Particular solutions in a notched heptagon

The vertices are A(0, 0), B(5, 1), C(6, 2), D(5, 5), E(2, 2), F(1, 5) and G(0, 2), anticlockwise. Enclose the lowest eigenvalues of the continuum −∇² with hard walls.

Bounds are rounded outwards (lower ones down, upper ones up), and the relative error ε is rounded up.

In polar coordinates about a corner, with θ = 0 on the next side and continuous across the polygon, write [ν] = J_ν(1.43r) sin νθ. If ν is a multiple of 180°/angle, this vanishes on both adjacent sides. The sum u of the terms below solves −∇²u = 1.43²u exactly, and is fitted to be small on the walls. Every fit starts from an accurate finite-element estimate of the level.

corner | angle | terms | r, θ at (4, 2) | value there
A | 78.69° | 0.91[2.287] | 4.472, 15.3° | −0.126
B | 146.31° | 0.42[1.230] − 0.43[2.461] − 2.14[3.691] | 1.414, 90.0° | 0.339
C | 116.57° | 0.47[1.544] − 1.33[3.088] | 2.000, 71.6° | 0.452
D | 63.43° | 0.44[2.838] | 3.162, 26.6° | 0.176
E | 296.57° | 0.43[0.607] − 0.55[1.214] + 0.85[1.821] − 0.68[2.428] − 0.02[3.035] − 0.27[3.642] | 2.000, 251.6° | 0.933
F | 36.87° | 1.41[4.882] | 4.243, 63.4° | −0.405
G | 161.57° | 0.72[1.114] − 0.35[2.228] + 0.48[3.342] | 4.000, 90.0° | −0.368

side | u at its midpoint, corner by corner | proved bound on its size along the side
AB | 0.291 − 0.084 − 0.008 − 0.203 = −0.004 | 0.049
BC | −0.024 + 0.069 − 0.187 − 0.045 + 0.238 = 0.051 | 0.053
CD | 0.086 − 0.639 − 0.065 + 0.496 + 0.123 = 0.001 | 0.031
DE | −0.2717 + 0.7667 − 0.4057 + 0.0739 − 0.1486 = 0.0146 | 0.020
EF | 0.0126 − 0.2308 − 0.0894 − 0.0862 + 0.3890 = −0.0048 | 0.020
FG | 0.0425 − 0.0834 + 0.0873 + 0.0708 − 0.1129 = 0.0043 | 0.014
GA | −0.0926 − 0.2321 + 0.0133 + 0.1218 + 0.1889 = −0.0007 | 0.020

On the disc of radius 1.15 about (4, 2), the angular mean of u is 1.001 J₀(1.43r), whose square integrates to 1.001²π×1.15²(J₀² + J₁²), with J₀ = 0.430 and J₁ = 0.574 at the rim. So ‖u‖ ≥ 1.46. Then ε = (wall maximum)√area/‖u‖ ≤ 0.053√17/1.46 ≤ 0.15, and Moler–Payne puts a level between 1.43²/(1 ± ε), in [1.77, 2.41]. It is λ₁, since finite elements prove λ₂ ≥ 2.93. Longer sums, with the wavenumber refitted, give:

terms | relative error ε | lower | upper | time
24 | 0.049 | 1.97 | 2.18 | 0.4 s
32 | 0.0055 | 2.062 | 2.086 | 0.4 s
40 | 0.00029 | 2.0730 | 2.0743 | 0.7 s
48 | 0.00020 | 2.07327 | 2.07411 | 0.7 s

With one corner left out and all 40 terms placed at the others, ε is 0.84 without E (ν = 0.607), 0.052 without B (ν = 1.230), 0.023 without C (ν = 1.544), 0.0060 without G (ν = 1.114), 0.00055 without A (ν = 2.287), 0.00049 without F (ν = 4.882) and 0.00035 without D (ν = 2.838).

Higher levels are enclosed in the same way, and numbered by finite-element bounds on their neighbours.

level | the one before ≤ | the next ≥ | ε, 48 terms | enclosure
2 | 2.08 | 4.02 | 0.00075 | 2.9913 to 2.9959
3 | 3.00 | 5.58 | 0.00038 | 4.0655 to 4.0687
4 | 4.07 | 6.10 | 0.0030 | 5.670 to 5.705